Bounds on the occupation of orbital 2: 6 electrons in 5 orbitals of SCl⁺ at 1.90 Å

SCl⁺, with its nuclei 1.90 Å apart along z. We keep 6 electrons in 5 localized ROHF/cc-pVDZ orbitals of the triplet, and freeze the other 26. Filled in the mean field: 1 = s(S), 2 = σ(S–Cl). Half filled: 3 = πx*(S–Cl), 4 = πy*(S–Cl). Empty: 5 = σ*(S–Cl).
H = Σ h_pq E_pq + ½ Σ (pq|rs) (E_pq E_rs − δ_qr E_ps), where E_pq = a†_p↑ a_q↑ + a†_p↓ a_q↓. It is defined by these rounded integrals, in millihartree, with h_pq = h_qp and (pq|rs) = (qp|rs) = (rs|pq). Any others are small, and are set to zero.
h11 = −3268, h22 = −3251, h33 = −2744, h44 = −2744, h55 = −2402, h12 = −249, h15 = −95, h25 = −260
(11|11) = 569, (11|22) = 368, (11|33) = 469, (11|44) = 469, (11|55) = 383, (22|22) = 621, (22|33) = 386, (22|44) = 386, (22|55) = 478, (33|33) = 454, (33|44) = 407, (33|55) = 373, (44|44) = 454, (44|55) = 373, (55|55) = 428
(12|12) = 23, (13|13) = 97, (14|14) = 97, (15|15) = 53, (23|23) = 12, (24|24) = 12, (25|25) = 108, (34|34) = 23, (35|35) = 21, (45|45) = 21
(11|12) = −9, (11|15) = −35, (11|25) = 100, (22|12) = 45, (22|15) = 68, (22|25) = −22, (33|12) = 14, (33|15) = 11, (33|25) = 62, (44|12) = 14, (44|15) = 11, (44|25) = 62, (55|12) = 19, (55|15) = 31, (55|25) = −6
(12|15) = 32, (12|25) = 13, (13|23) = 11, (13|35) = 15, (14|24) = 11, (14|45) = 15, (15|25) = −8, (23|35) = 12, (24|45) = 12

Let A = n2, which lies between 0 and 2. Its mean ⟨A⟩ in the state of the lowest triplet level of one symmetry is the occupation of orbital 2. The aim is to bound it from both sides. The exact low levels and their states were computed first, by diagonalization. No proof relies on them, but they were used to pose the problem, and help to choose the symmetry, where to start and which bounds to try or keep. A ket such as |2uudu⟩ is the normalized, spin-adapted configuration with those occupations n1, n2, …, where u and d are single electrons that raise and lower the running spin by ½ (Condon–Shortley phases, creators in orbital order). Numbers are shown rounded, so 0.00 need not be exactly zero, and bounds are rounded outwards. Any number whose inputs aren't all shown comes from unrounded values, and a list of the lowest or largest may stop within a tie.

Setting up
Every term of H conserves the parity of n3 and of n4. E₁ ≤ E₂ ≤ … are the levels of H on the 12 triplet configurations of 6 electrons with n3 odd and n4 odd.
Measure energies from ⟨22uu0|H|22uu0⟩ = −12324. The mean field of |22uu0⟩, F_pq = h_pq + Σ_r n_r [(pq|rr) − ½(pr|rq)], has F11 = −1145, F22 = −1157, F33 = −520.5, F44 = −520.5, F55 = −116 and F12 = −196, with the rest at most 2 in size.
The lowest diagonal energies:
  |22uu0⟩ at 0
  ⟨2uudu|H|2uudu⟩ = F55 − F22 − (22|55) − ½(23|23) + (24|24) + (1/6)(25|25) + 1.5(34|34) − ⅓(35|35) + (1/6)(45|45) = −116 + 1157 − 478 − ½·12 + 12 + (1/6)·108 + 1.5·23 − ⅓·21 + (1/6)·21 = 618 (σ → σ*)
  ⟨2uduu|H|2uduu⟩ = F55 − F22 − (22|55) + 1.5(23|23) + ½(25|25) + ½(34|34) − ½(45|45) = −116 + 1157 − 478 + 1.5·12 + ½·108 + ½·23 − ½·21 = 636
  |u2uud⟩ at 655

A lower bound on E₂
Bounds on E₂, E₃, E₄ and E₅ were sought with 126 choices of the squares to drop, and the one below was picked for a wide gap, favouring fewer states to follow. For any occupations ν, put ρ_pp = n_p − ν_p and, for p < q, ρ_pq = E_pq + E_qp. With a and b running over these pairs, H = c + Σ u_a ρ_a + W, where W = ½ Σ (a|b) ρ_a ρ_b and u_pq = h_pq + Σ_r [ν_r (pq|rr) − ½(pr|rq)]. Any part of W with a positive definite matrix is a sum of squares and can be dropped, as in Onsager's argument.
Take ν from |22uu0⟩, so that u_pq = F_pq + ½ Σ_r (ν_r − 1)(pr|rq):
  u11 = −1145 + ½(569 + 23 − 53) = −875.5
  u22 = −1157 + ½(23 + 621 − 108) = −889
  u33 = −520.5 + ½(97 + 12 − 21) = −476.5
  u44 = −520.5 + ½(97 + 12 − 21) = −476.5
  u55 = −116 + ½(53 + 108 − 428) = −249.5
  u12 = −196 + ½(−9 + 45 + 8) = −174
  u15 = 0 + ½(−35 + 13 − 31) = −26.5
  u25 = 6
There W has the mean ½ Σ (pq|pq)⟨ρ_pq²⟩ = ½·97 + ½·97 + 53 + ½·12 + ½·12 + 108 + ½·21 + ½·21 = 291, so c = −291. The matrix (a|b) is positive definite, by an exact check, so W ≥ 0. That leaves the one-electron operator 4191 + Σ u_pq E_pq. Rotating the orbitals within each symmetry to diagonalize u turns its diagonal into −709.3, −1056.6, −476.5, −476.5 and −248.1. The lowest fillings in this sector:
  22110, one triplet: 4191 − 2·709.3 − 2·1056.6 − 476.5 − 476.5 = −293.8
  12111, three triplets: −293.8 + 709.3 − 248.1 = 167.4
  21111, three triplets: −293.8 + 1056.6 − 248.1 = 514.7
So E₁ ≥ −294 and E₂ ≥ 167.

A trial state for E₁
Let ψ be the normalized lowest state in a trial space of selected configurations, with the mean μ (an upper bound), the residual r = (H − μ)ψ and the variance σ² = |r|². Select |22uu0⟩. Then μ = 0.0 and σ² = 16100. If the first level is E and the second is at least β > μ, then ⟨(H − E)(H − β)⟩ ≥ 0 gives Temple's bound E ≥ μ − σ²/(β − μ), whose last term is the loss. With β = 167, E₁ ≥ 0.0 − 16080/167 = −97. Adding a configuration f, with residual r and Δ = H_ff − μ, should lower μ by the second-order gain √(Δ²/4 + r²) − Δ/2 ≈ r²/Δ. Each addition cancels its share of σ², but brings new residuals.
Candidates to add:
  |20uu2⟩ (σ² → σ*²): r = 108, Δ = 1435, gain 8.1, share 72.5%
  |u2duu⟩: r = −21.2, Δ = 819, gain 0.55, share 3%
  |02uu2⟩ (s(S)² → σ*²): r = 53, Δ = 1629, gain 1.7, share 17%
Add |20uu2⟩, the best one of these for the window. Then μ = −8.1 and σ² = 5210. So E₁ ≥ −8.08 − 5210/175 = −37.9. Instead, |u2duu⟩ gives μ = −0.5, σ² = 15620, E₁ ≥ −93.8; |02uu2⟩ gives μ = −1.7, σ² = 13350, E₁ ≥ −80.9.

Bounds on ⟨A⟩, round 1
Here ψ = 1.00|22uu0⟩ − 0.07|20uu2⟩. In ψ, A has the mean a = 2·0.9972² = 1.989 and the spread ΔA = 0.149. If ψ makes the angle θ with the true state Ψ, then μ − E ≥ (β − E) sin²θ (Eckart), and with Temple's bound on E this gives tan θ ≤ σ/(β − μ). Here tan θ ≤ τ = 72.2/175.1 = 0.412.
Splitting Ψ along and across ψ gives ⟨A⟩ − a as a cross term of size at most ΔA sin 2θ, plus sin²θ times a mean of A − a.
From its spread, ⟨A⟩ is between 1.9889 − 0.149·0.705 − 1.99·0.145 and 1.9889 + 0.149·0.705 + 0.0111·0.145, so in [1.595, 2.096].
If Ψ ∝ ψ + χ with χ ⊥ ψ, then |χ| ≤ τ and ⟨A⟩ − a = (2⟨χ|A|ψ⟩ + ⟨χ|A − a|χ⟩)/(1 + |χ|²), whose cross term the response φ makes second order. Solve (H − μ)φ = (A − a)ψ in the trial space, with φ ⊥ ψ, and let s = (A − a)ψ − (H − μ)φ be what's left outside. Then ⟨φ|H − E|Ψ⟩ = 0 gives ⟨χ|A|ψ⟩ = χ·s − (μ − E) χ·φ. Here φ = 0.00010|20uu2⟩ + 0.0000077|22uu0⟩, with |φ| = 0.000103, leaves s = 0.028|uduu2⟩ − 0.0028|02uu2⟩ − 0.0026|2uduu⟩ + …, with |s| = 0.0286. The cross term is at most 2·0.412·(0.0286 + 29.8·0.000103) = 0.0261, and τ² = 0.170. From the response, ⟨A⟩ is between 1.9889 − 0.0261 − 1.99·0.170 and 1.9889 + 0.0261 + 0.0111·0.170, so in [1.624, 2.017].
If H + λA ≥ L and E ≤ U, then λ⟨A⟩ ≥ L − U. As the lowest level of H + λA is about E + λ⟨A⟩ − κλ², bounds with a window w lose about w/|λ| + κ|λ|, which is least at λ² = w/κ. Second order suggests κ ≈ φ·Aψ + Σ s²/Δ = 0.0000159. For a window of 29.8, that suggests |λ| ≈ 1400 and an error of 0.0435. Scan Temple's bound for H + λA over 17 values of |λ| from 0.5 to 1000, in the same trial space, with β moved by the least value of λA. For each sign, the rows have the best λ, perhaps a neighbour of it, and the one nearest the estimate:
  λ = 30: μ = 51.57, σ² = 5262, β = 167, L = 5.9, so ⟨A⟩ ≥ (5.9 + 8)/30 = 0.463
  λ = 50: μ = 91.3, σ² = 5300, β = 167, L = 21.2, so ⟨A⟩ ≥ (21.2 + 8)/50 = 0.584
  λ = 1000: μ = 1415.1, σ² = 76800, β = 167, no bound
  λ = −1000: μ = −2003.4, σ² = 4650, β = −1833, L = −2030.7, so ⟨A⟩ ≤ (−8 + 2030.7)/1000 = 2.023
Together, ⟨A⟩ ≥ 1.624 from the response, and ⟨A⟩ ≤ 2 from the range.

Improving the trial state for E₁
Candidates to add:
  |2uduu⟩: r = −0.997·18.38 − 0.075·27 = −20.3, Δ = 644, gain 0.64, share 8%
  |u2uud⟩: r = 0.997·17.3 + 0.075·15 = 18.4, Δ = 663, gain 0.51, share 6%
  |u2udu⟩: r = −0.997·12 + 0.075·5.3 = −12, Δ = 742, gain 0.19, share 3%
  |u2duu⟩ (s(S) → σ*): r = −0.997·21.21 + 0.075·9.2 = −20.5, Δ = 827, gain 0.51, share 8%
  |uduu2⟩ (s(S) σ → σ*²): r = 0.0746·276 + 0.997·11.3 = 31.9, Δ = 1336, gain 0.76, share 19.5%
  |02uu2⟩: r = 0.997·53 − 0.075·23 = 51, Δ = 1637, gain 1.6, share 50%
Add all but |2uduu⟩ and |u2udu⟩, the best four of these for the window. Then μ = −11.81 and σ² = 535. So E₁ ≥ −11.8098 − 535/179 = −14.80. Choosing by gain gives μ = −11.67, σ² = 787, E₁ ≥ −16.08. Choosing by share gives μ = −11.88, σ² = 598, E₁ ≥ −15.23.

Bounds on ⟨A⟩, round 2
In ψ, A has the mean a = 2·0.995² + 2·0.035² + 2·0.030² + 0.029² + … = 1.9865 and the spread ΔA = 0.161. Here tan θ ≤ τ = 23.1/179 = 0.129.
From its spread, ⟨A⟩ is between 1.9865 − 0.161·0.254 − 1.99·0.0164 and 1.9865 + 0.161·0.254 + 0.0135·0.0164, so in [1.912, 2.028].
Here φ = 0.00012|20uu2⟩ + 0.000047|uduu2⟩ + 0.000011|22uu0⟩ − 0.0000071|u2uud⟩ + …, with |φ| = 0.000127, leaves s = −0.0031|2uduu⟩ − 0.0029|uudu2⟩ − 0.0021|uuud2⟩ + …, with |s| = 0.00542. The cross term is at most 2·0.1293·(0.00542 + 2.99·0.000127) = 0.00150, and τ² = 0.0167. From the response, ⟨A⟩ is between 1.98654 − 0.00150 − 1.987·0.0167 and 1.98654 + 0.00150 + 0.0135·0.0167, so in [1.9518, 1.9883].
Second order suggests κ ≈ φ·Aψ + Σ s²/Δ = 0.000020. For a window of 3.0, that suggests |λ| ≈ 390 and an error of 0.015. Scan Temple's bound for H + λA over 17 values of |λ| from 0.5 to 1000, in the same trial space, with β moved by the least value of λA. For each sign, the rows have the best λ, perhaps a neighbour of it, and the one nearest the estimate:
  λ = 50: μ = 87.5, σ² = 541, β = 167, L = 80.6, so ⟨A⟩ ≥ (80.6 + 11.8)/50 = 1.848
  λ = 70: μ = 127.1, σ² = 544, β = 167, L = 113.4, so ⟨A⟩ ≥ (113.4 + 11.8)/70 = 1.788
  λ = 300: μ = 581.0, σ² = 606, β = 167, no bound
  λ = −300: μ = −609.02, σ² = 510, β = −433, L = −611.92, so ⟨A⟩ ≤ (−11.8 + 611.92)/300 = 2.001
  λ = −1000: μ = −2006.40, σ² = 488, β = −1833, L = −2009.22, so ⟨A⟩ ≤ (−11.8 + 2009.22)/1000 = 1.998
Together, ⟨A⟩ ≥ 1.9518 from the response, and ⟨A⟩ ≤ 1.9883 from the response.

Result
So ⟨A⟩ lies in [1.9518, 1.9883]. Diagonalization gives ⟨A⟩ = 1.98533 and tan θ = 0.036 (computed).

A second case: 5 electrons in a doublet, with the same Hamiltonian

Let A = E_25 + E_52, which lies between −2 and 2. Its mean ⟨A⟩ in the state of the lowest doublet level of one symmetry is the coherence between orbitals 2 and 5. Is it above or below 0.3? Again the exact levels and states were used to pose the problem, and help to choose the symmetry, where to start and which bounds to try or keep.

Setting up
Every term of H conserves the parity of n3 and of n4. E₁ ≤ E₂ ≤ … are the levels of H on the 18 doublet configurations of 5 electrons with n3 even and n4 odd.
Measure energies from ⟨220u0|H|220u0⟩ = 2h11 + 2h22 + h44 + (11|11) + (22|22) + 4(11|22) + 2(11|44) + 2(22|44) − 2(12|12) − (14|14) − (24|24) = −2·3268 − 2·3251 − 2744 + 569 + 621 + 4·368 + 2·469 + 2·386 − 2·23 − 97 − 12 = −11565. The mean field of |220u0⟩ has F11 = −1565.5, F22 = −1537, F33 = −747.5, F44 = −916, F55 = −478.5, F12 = −204.5 and F25 = −58, with the rest at most 3.5 in size.
The lowest diagonal energies:
  |220u0⟩ at 0
  ⟨2u0du|H|2u0du⟩ = F55 − F22 − (22|55) + 1.5(24|24) + ½(25|25) = −478.5 + 1537 − 478 + 1.5·12 + ½·108 = 652.5 (σ → σ*)
  ⟨u20ud|H|u20ud⟩ = F55 − F11 − (11|55) − ½(14|14) + 1.5(15|15) + (45|45) = −478.5 + 1565.5 − 383 − ½·97 + 1.5·53 + 21 = 756 (s(S) → σ*)
  ⟨2u0ud|H|2u0ud⟩ = F55 − F22 − (22|55) − ½(24|24) + 1.5(25|25) + (45|45) = −478.5 + 1537 − 478 − ½·12 + 1.5·108 + 21 = 757.5

A lower bound on E₂
Bounds on E₂, E₃, E₄ and E₅ were sought with 23 choices of the squares to drop, and the one below was picked for a wide gap, favouring fewer states to follow.
Take ν from |220u0⟩, so that u_pq = F_pq + ½ Σ_r (ν_r − 1)(pr|rq):
  u11 = −1565.5 + ½(569 + 23 − 97 − 53) = −1344.5
  u22 = −1537 + ½(23 + 621 − 12 − 108) = −1275
  u33 = −747.5 + ½(97 + 12 − 454 − 21) = −930.5
  u44 = −916 + ½(97 + 12 − 23 − 21) = −883.5
  u55 = −478.5 + ½(53 + 108 − 21 − 428) = −622.5
  u15 = −3.5 + ½(−35 + 13 − 15 − 31) = −37.5
  u12 = −188, u25 = −56
There W has the mean ½ Σ (pq|pq)⟨ρ_pq²⟩ = 97 + ½·97 + 53 + 12 + ½·12 + 108 + ½·23 + ½·21 = 346.5, so c = −346.5. The matrix (a|b) is positive definite, by an exact check, so W ≥ 0. That leaves the one-electron operator 5776 + Σ u_pq E_pq. Rotating the orbitals within each symmetry to diagonalize u turns its diagonal into −1505.7, −1119.3, −930.5, −883.5 and −617.0. The lowest fillings in this sector:
  22010, one doublet: 5776 − 2·1505.67 − 2·1119.3 − 883.5 = −357.4
  20210, one doublet: −357.4 + 2·1119.3 − 2·930.5 = 20.2
  21011, two doublets: −357.4 + 1119.28 − 617.05 = 144.8
So E₁ ≥ −358 and E₂ ≥ 20.

A trial state for E₁
Select |220u0⟩. Then μ = 0.0 and σ² = 31700. With β = 20, E₁ ≥ 0.0 − 31700/20 = −1590.
Candidates to add:
  |2u0ud⟩: r = 63.7, Δ = 757.5, gain 5.3, share 13%
  |2u0du⟩: r = 54, Δ = 652.5, gain 4.4, share 9%
  |200u2⟩ (σ² → σ*²): r = 108, Δ = 1470, gain 7.9, share 37%
  |022u0⟩ (s(S)² → πx*²): r = 97, Δ = 977, gain 9.5, share 30%
  |020u2⟩ (s(S)² → σ*²): r = 53, Δ = 1745, gain 1.6, share 9%
This step's goal is to make σ < 0.45(β − μ). Steps of up to five configurations were tried, but the best of each size falls short of that. Add them all. Then μ = −26.1 and σ² = 2940. So E₁ ≥ −26.1 − 2940/46.1 = −90.
Candidates to add:
  |202u0⟩: r = 0.988·12 − 0.095·23 − 0.068·21 + 0.067·15 + … = 9.8, Δ = 1160, gain 0.083, share 3%
  |u20ud⟩: r = −0.067·168 − 0.988·4.9 + 0.095·18 + 0.025·67 + … = −13.3, Δ = 782, gain 0.23, share 6%
  |ud0u2⟩: r = 0.068·288 + 0.988·11 + 0.025·211 + 0.067·53 + … = 40.6, Δ = 1430, gain 1.15, share 56%
  |0u2ud⟩: r = −0.095·132 − 0.0674·97 − 0.025·15 = −19.5, Δ = 1726, gain 0.22, share 13%
  |0u2du⟩: r = −0.095·93.3 − 0.068·97 − 0.025·8.5 = −15.7, Δ = 1621, gain 0.15, share 8%
  |002u2⟩: r = −0.095·108 − 0.068·97 − 0.025·12 = −17, Δ = 2403, gain 0.12, share 10%
This step's goal is to make σ < 0.45(β − μ). Steps of fewer configurations were tried first, but the best of each size falls short of that. Add all but |202u0⟩ and |u20ud⟩, the best four of these for the window. Then μ = −27.8 and σ² = 308. So E₁ ≥ −27.83 − 307.6/47.8 = −34.3. Choosing by gain gives μ = −27.8, σ² = 501, E₁ ≥ −38.3.

Bounds on ⟨A⟩, round 1
Here ψ = 0.99|220u0⟩ − 0.10|022u0⟩ − 0.07|200u2⟩ − 0.07|2u0ud⟩ − 0.07|2u0du⟩ − 0.03|ud0u2⟩ − 0.03|020u2⟩ + …. In ψ, A has the mean a = 2·1.22·0.987·0.070 + 2·0.707·0.987·0.069 − 2·1.22·0.070·0.073 − 2·0.707·0.069·0.073 + … = 0.25 and the spread ΔA = 1.29. Here tan θ ≤ τ = 17.54/47.8 = 0.367.
From its spread, ⟨A⟩ is between 0.249 − 1.288·0.6465 − 2.25·0.1185 and 0.249 + 1.288·0.6465 + 1.75·0.1185, so in [−0.86, 1.29].
Here φ = −0.0013|2u0ud⟩ − 0.00078|2u0du⟩ + 0.00017|200u2⟩ − 0.00014|220u0⟩ + …, with |φ| = 0.00158, leaves s = 0.19|u20ud⟩ + 0.13|u20du⟩ − 0.020|202u0⟩ + …, with |s| = 0.238. The cross term is at most 2·0.3667·(0.238 + 6.43·0.00158) = 0.182, and τ² = 0.1345. From the response, ⟨A⟩ is between 0.25 − 0.182 − 2.25·0.1345 and 0.25 + 0.182 + 1.75·0.1345, so in [−0.24, 0.67].
Second order suggests κ ≈ φ·Aψ + Σ s²/Δ = 0.0021. For a window of 6.4, that suggests |λ| ≈ 55 and an error of 0.23. Scan Temple's bound for H + λA over 17 values of |λ| from 0.5 to 1000, in the same trial space, with β moved by the least value of λA. For each sign, the rows have the best λ, perhaps a neighbour of it, and the one nearest the estimate:
  λ = 5: μ = −26.6, σ² = 305, β = 10, L = −35, so ⟨A⟩ ≥ (−35 + 27.8)/5 = −1.44
  λ = 10: μ = −25.54, σ² = 306, β = 0, L = −37.6, so ⟨A⟩ ≥ (−37.6 + 27.8)/10 = −0.98
  λ = 50: μ = −20.5, σ² = 415, β = −80, no bound
  λ = −15: μ = −32.0, σ² = 332, β = −10, L = −47.1, so ⟨A⟩ ≤ (−27.8 + 47.1)/15 = 1.29
  λ = −20: μ = −33.6, σ² = 345, β = −20, L = −59, so ⟨A⟩ ≤ (−27.8 + 59)/20 = 1.56
  λ = −50: μ = −45.3, σ² = 484, β = −80, no bound
Together, ⟨A⟩ ≥ −0.24 from the response, and ⟨A⟩ ≤ 0.67 from the response.

Improving the trial state for E₁
The largest |r| are 9.6 on |u20du⟩, 9.4 on |202u0⟩ and 8.3 on |u20ud⟩. Add all above 5, which takes the trial space from 10 to 14 configurations. Then μ = −28.249 and σ² = 15.4. So E₁ ≥ −28.248997 − 15.36/48.2 = −28.568.

Bounds on ⟨A⟩, round 2
In ψ, A has the mean a = 2·1.22·0.986·0.073 + 2·0.707·0.986·0.065 − 2·1.22·0.073·0.073 − 2·0.707·0.065·0.073 + … = 0.2508 and the spread ΔA = 1.29. Here tan θ ≤ τ = 3.92/48.25 = 0.0812.
From its spread, ⟨A⟩ is between 0.251 − 1.29·0.161 − 2.25·0.00655 and 0.251 + 1.29·0.161 + 1.75·0.00655, so in [0.02, 0.48].
Here φ = −0.0014|2u0ud⟩ − 0.00082|2u0du⟩ + 0.00026|u20ud⟩ + 0.00018|200u2⟩ + …, with |φ| = 0.00167, leaves s = −0.040|uu0d2⟩ + 0.025|u02ud⟩ + 0.012|u02du⟩ + …, with |s| = 0.0484. The cross term is at most 2·0.081217·(0.0484 + 0.318·0.00167) = 0.00795, and τ² = 0.006596. From the response, ⟨A⟩ is between 0.25079 − 0.00795 − 2.25·0.006596 and 0.25079 + 0.00795 + 1.75·0.006596, so in [0.227, 0.271].
Second order suggests κ ≈ φ·Aψ + Σ s²/Δ = 0.0021. For a window of 0.32, that suggests |λ| ≈ 12 and an error of 0.052. Scan Temple's bound for H + λA over 17 values of |λ| from 0.5 to 1000, in the same trial space, with β moved by the least value of λA. For each sign, the rows have the best λ, perhaps a neighbour of it, and the one nearest the estimate:
  λ = 10: μ = −25.95, σ² = 13.1, β = 0, L = −26.46, so ⟨A⟩ ≥ (−26.46 + 28.248)/10 = 0.17
  λ = 15: μ = −24.963, σ² = 12.1, β = −10, L = −25.78, so ⟨A⟩ ≥ (−25.78 + 28.248)/15 = 0.16
  λ = −10: μ = −30.967, σ² = 18.0, β = 0, L = −31.55, so ⟨A⟩ ≤ (−28.248 + 31.55)/10 = 0.34
  λ = −15: μ = −32.48, σ² = 19.5, β = −10, L = −33.35, so ⟨A⟩ ≤ (−28.248 + 33.35)/15 = 0.35
Together, ⟨A⟩ ≥ 0.227 from the response, and ⟨A⟩ ≤ 0.271 from the response. So ⟨A⟩ is below 0.3.

Result
So ⟨A⟩ lies in [0.227, 0.271]. Diagonalization gives ⟨A⟩ = 0.2509 and tan θ = 0.0032 (computed).